Weighted clusters for the spin-1/2 Heisenberg model on a six-coordinated hexagonal net, J = (−1, 0.8)

Spins 1/2 sit on an infinite six-coordinated hexagonal net. Its 3D cell has six sites (A1 to A6), and A2(0,−1,0) is A2 shifted by (0,−1,0) cells. Each cell's 18 bonds form two symmetry classes:
class 1, J₁ = −1: A1–A2, A1–A2(0,−1,0), A1–A5(1,0,1), A1–A5(0,−1,1), A2–A6, A2–A6(−1,0,0), A3–A4, A3–A4(0,1,0), A3–A6(−1,0,0), A3–A6(0,1,0), A4–A5, A4–A5(1,0,0) (making a connected net)
class 2, J₂ = 0.8: A1–A4(0,0,1), A1–A6, A2–A3, A2–A5(0,0,1), A3–A5, A4–A6 (making chains)
H = Σ J Sᵢ·Sⱼ counts each bond once, with ħ = 1. Bound the ground-state energy per site, e.

Bounds are rounded outwards (lower ones down, upper ones up), and a tiny safety margin can shift even round values. Unless stated otherwise, gaps and percentages come from the printed numbers.

Let c₁, c₂ be the means of ⟨S·S⟩ over each class. Then e = −2c₁ + 0.8 c₂. Adding angular momenta shows −c₁ ≥ −1/4 on a bond and 2c₂ ≥ −1 on a two-arm star (A1, A6, A4(0,0,1)). Multiplying by 2 and 0.4 and summing gives e ≥ −0.9000.

Any state bounds e from above. These repeat a unit along the given cell vectors, perhaps with commuting or disjoint gates on top, so that interval arithmetic can evaluate them on the infinite lattice.
optimized unit | repeated by | e ≤
six unentangled spins | (1,0,0) (0,1,0) (0,0,1) | −0.35 + 10⁻⁶
six spins with 18 commuting gates exp(−iθSᶻSᶻ), one a bond, in local axes | (1,0,0) (0,1,0) (0,0,1) | −0.3912
one 12-site cluster | (1,0,0) (0,1,0) (0,0,2) | −0.3880
two 12-site clusters joined by six 4-site gates | (1,2,0) (1,0,1) (1,0,−1) | −0.3964

For Anderson's cluster bound, spread one cell's total couplings, −12 for c₁ and 4.8 for c₂, over the matching terms in a cluster, to make an operator W. Averaged over its symmetry copies, ⟨W⟩ = 6e in the ground state, so e ≥ λ/6 for its lowest eigenvalue λ. The weights can be tuned, and other terms added with weights that cancel over equivalent places, since neither changes that average. These are five of 46 clusters tried with tuned weights, each the best trade-off of bound and simplicity in its size range, except V, picked as a weaker contrast:
I, A1 with two of its six neighbours and two further sites: A1, A2(0,−1,0), A5(0,−1,1), A3(0,−1,0), A3(0,−1,1)
II, a triangle with four of its twelve neighbours: A1, A2, A6, A4, A4(0,0,1), A3(0,−1,0), A5(1,0,1)
III, A1 with its six neighbours and four further sites: A1, A6, A4(0,0,1), A2, A5(1,0,1), A2(0,−1,0), A5(0,−1,1), A3(0,−1,0), A3(0,−1,1), A4, A6(0,0,1)
IV, A1 with its six neighbours and six further sites: A1, A6, A4(0,0,1), A2, A5(1,0,1), A2(0,−1,0), A5(0,−1,1), A3(0,−1,0), A3(0,−1,1), A4(0,−1,1), A6(−1,−1,0), A4, A6(0,0,1)
V, a triangle with ten of its twelve neighbours: A1, A2, A6, A4, A4(0,0,1), A3(0,−1,0), A5(1,0,1), A2(1,0,0), A2(0,−1,0), A3(1,0,0), A5(0,−1,1), A1(0,1,0), A6(−1,0,0)

The table has certified lower bounds on e, with the number of free weights in brackets. The gap is from a row's best bound to the best trial state's energy, relative to that energy's magnitude, 0.3964.
cluster | sites | bonds by class | equal weights | tuned weights | added pair terms | added four-site terms | gap | seconds
I | 5 | 2+3 | −0.7303 | −0.5113 (1) | none free | none free | 29% | <0.1
II | 7 | 6+3 | −0.5080 | −0.4940 (3) | −0.4898 (4) | −0.4886 (10) | 23% | <0.1
III | 11 | 10+7 | −0.5285 | −0.4733 (7) | −0.4716 (15) | −0.4680 (87) | 18% | 12
IV | 13 | 14+7 | −0.4887 | −0.4710 (9) | −0.4679 (23) | not run | 18% | 3
V | 13 | 12+7 | −0.5723 | −0.4801 (8) | −0.4753 (20) | not run | 20% | 3
On IV, tuned weights close 19% of the gap from −0.4887 and added pair terms 3.4%. The 11 sites of III beat the 13 of V by 0.0073.

Number the sites of IV from 1 to 13. Each row's terms share its weight evenly.
for | terms | equal weight | mean in a ground state of that W | tuned weight
c₁ | 1–4, 1–5 | −12/7 | 0.165 | −2.356
c₁ | 1–6, 1–7 | −12/7 | 0.093 | −2.79
c₁ | 2–4, 3–5 | −12/7 | 0.094 | −2.291
c₁ | 2–8, 3–9 | −12/7 | 0.021 | −1.636
c₁ | 6–11, 7–10 | −12/7 | 0.034 | −0.836
c₁ | 8–11, 9–10 | −12/7 | 0.067 | −0.677
c₁ | 8–12, 9–13 | −12/7 | 0.019 | −1.414
c₂ | 1–2, 1–3 | 48/35 | −0.187 | 2.373
c₂ | 2–12, 3–13 | 48/35 | −0.646 | 1.126
c₂ | 6–7 | 24/35 | −0.307 | 0.686
c₂ | 6–8, 7–9 | 48/35 | −0.536 | 0.615
Equal weights let c₂ be −0.646 on 2–12 but −0.187 on the equivalent 1–2. Tuning gives these two terms the weights 0.56 and 1.2, and both means become −0.391 in a mixture of the tuned W's lowest states. For total Sᶻ = 1/2, 3/2, 5/2, 7/2, 9/2, W's lowest levels are −2.8258, −2.8258, −2.8258, −2.8257, −2.6892, and no other sector goes below the least of them. With these rounded weights, interval Cholesky factorization proves W ≥ −2.8259, so e ≥ −0.4710.

That optimum still tells apart operators that the lattice makes equivalent. Added terms equalize the sets (a), (b) and (c) in turn, each the best of up to four tried, using six of the 14 further free weights.
set | added terms | mean just before its turn | weight
(a) | S·S on 1–8, 1–9 | −0.083 | −0.25
(a) | S·S on 2–5, 3–4 | −0.036 | 0.06
(a) | S·S on 4–12, 5–13 | −0.036 | 0
(a) | S·S on 6–10, 7–11 | 0.015 | 0.19
(b) | S·S on 1–10, 1–11 | 0.048 | −0.2
(b) | S·S on 4–5 | 0.127 | 0.05
(b) | S·S on 4–8, 5–9 | 0.087 | 0.15
(c) | S·S on 2–11, 3–10 | −0.048 | −0.08
(c) | S·S on 4–6, 5–7 | −0.006 | 0.08
The eleven earlier weights are now −2.21, −3.38, −2.12, −1.54, −0.74, −0.78, −1.23, 2.29, 1.02, 0.8, 0.69. With this rounding, W ≥ −2.8127, so e ≥ −0.4688, a gain of 0.0022. With unrounded weights, the three steps bring 61%, 28% and 12% of the gain (101% in all, owing to rounding). The table's −0.4679 comes from a separate certificate, with all 23 free weights tuned to seven decimals.

The best lower bound is the table's entry for IV with added pair terms, whose certificate isn't printed. So −0.4679 ≤ e ≤ −0.3964, which is 0.0464 to 0.1179 below the unentangled state's −0.35. Diagonalizing 18 sites with periods (2,1,0) (1,2,0) (0,0,1) gives an uncertified −0.4205.
uncertified mean | optimum of cluster IV | best trial state | difference × coefficient in e
c₁ | 0.0796 | 0.1135 | −0.0678
c₂ | −0.3858 | −0.2118 | 0.1392
The last column adds up to 0.0714, which differs from cluster IV's gap of 0.0715 owing to rounding.

Retuning cluster IV, without added terms, at other values of J₂ gives these bounds, beside its uncertified means:
J₂ | e ≥ | c₁ | c₂
0.2 | −0.4501 | 0.25 | 0.25
0.4 | −0.4001 | 0.25 | 0.25
0.6 | −0.3975 | 0.10 | −0.32
1 | −0.5514 | 0.07 | −0.41
1.2 | −0.6352 | 0.06 | −0.42
1.6 | −0.8085 | 0.05 | −0.44
Used as a trial state at another J₂, the original ground state has energy e + (c₂)(J₂ − 0.8), which can't be below that row's bound. Since e ≤ −0.3964, J₂ = 1.6 gives c₂ ≥ (−0.8085 + 0.3964)/0.8 ≥ −0.516 and J₂ = 0.6 gives c₂ ≤ (−0.3975 + 0.3964)/(−0.2) ≤ 0.006.